Diffusion coefficient of an exclusion process with neighbour-dependent hopping

Each site of an infinite chain is empty (0) or holds a particle (1). Strings of adjacent sites change at these rates:
0100 ⇌ 0010: 4 both ways
0101 ⇌ 0011: 1 both ways
1100 ⇌ 1010: 10 both ways
1101 ⇌ 1011: 4 both ways
In equilibrium the sites are independent, and 0, 1 have probabilities 1/2, 1/2. Particles are conserved, so there is no gap: if nothing else is conserved, hydrodynamics predicts that a wave of small wave number k relaxes at the rate Dk². Bound the Green–Kubo coefficient D.

Bounds are rounded outwards (lower ones down, upper ones up). Percentages come from the printed bounds, and the one after “at least” is rounded down.

The density is 1/2, and the particle number's variance per site is χ = 1/4. By the Varadhan–Spohn formula, Dχ is the infimum of ΣPc(d + δG)². The sum is over the forward moves, of probability P, rate c and particle displacement d, and δG is the change in any weighted count G of local patterns. G = 0 gives Dχ ≤ (1/16)(4) + (1/16) + (1/16)(10) + (1/16)(4) = 19/16, so D ≤ 19/4.

Upper bounds. Let N count a pattern, with * for any site. Scaling one count optimally removes b²/A, where b = ΣPc·d·δG and A = ΣPc·δG². For G = N(11), the flux Pc splits by (d, δG) as (1, −1): 5/8, (1, 0): 1/2, (1, 1): 1/16. The best distinct gains from a pattern of up to 4 sites that contains no 0, alone or less its mirror image:
G | b | A | D ≤
N(11) | −9/16 | 11/16 | 2.910
N(1*1) | 9/16 | 41/32 | 3.763
N(111) | −9/32 | 15/32 | 4.075
N(11*1) | 3/64 | 3/8 | 4.727
N(1111) | −9/64 | 17/64 | 4.453
N(1*11) − N(11*1) | −3/32 | 95/128 | 4.703
Together, N(11) and N(1*11) − N(11*1) have A = [[88,36], [36,95]]/128 and b = (−9/16, −3/32). The weights −A⁻¹b = (801/883, −192/883) remove b·A⁻¹b, and give D ≤ 2.791.

Lower bounds. Take other reversible rates a, of either sign, on the same moves, such that forward minus backward rates in a window equal h(window less its last site) − h(window less its first). Then ΣPa·δG = 0 for every G, and Cauchy–Schwarz gives Dχ ≥ (ΣPad)²/Σ(Pa²/c).
With each rule padded to 4 sites, take a = 1 for 0100→0010, 1 for 0101→0011, 1 for 1100→1010, 1 for 1101→1011. Then h = [*1*], where brackets test a pattern. So Dχ ≥ (1/4)²/(1/10), and D ≥ 5/2.
With each rule padded to 6 sites, take a = 6 for 001000→000100, 5 for 001001→000101, 5 for 101000→100100, 4 for 101001→100101, 4 for 001010→000110, 5 for 001011→000111, 3 for 101010→100110, 4 for 101011→100111, 4 for 011000→010100, 3 for 011001→010101, 5 for 111000→110100, 4 for 111001→110101, 4 for 011010→010110, 5 for 011011→010111, 5 for 111010→110110, 6 for 111011→110111. Then h = 6[**1**] − [**1*1] − 2[**11*] + 2[**111] + [*1**1] + [*1*1*] − 2[*1*11] − 2[*11**] + 2[*111*] + [1**1*] − [1*1**] − 2[11*1*] + 2[111**]. So Dχ ≥ (9/8)²/(309/160), and D ≥ 270/103.

Optimizing over all patterns, or all such rates, within a window:
sites | independent choices of a | D ≥ | D ≤ | seconds
2 | – | – | 2.910 | <0.01
3 | – | – | 2.910 | <0.01
4 | 2 | 2.500 | 2.769 | <0.01
5 | – | – | 2.754 | 0.01
6 | 4 | 2.622 | 2.736 | 0.05
7 | – | – | 2.732 | 0.1
8 | 10 | 2.699 | 2.729 | 0.9
10 | 32 | 2.713 | – | 2

So 2.713 ≤ D ≤ 2.729, a width of 0.59% of the upper bound. The uncorrelated estimate G = 0 is too high by at least 74%. With the same rates at other densities (a on 8 sites, G on 7):
density | bound from G = 0 | D ≥ | D ≤
1/10 | 4.270 | 3.585 | 3.587
1/4 | 4.563 | 3.073 | 3.087
3/4 | 4.563 | 3.073 | 3.087
9/10 | 4.270 | 3.585 | 3.587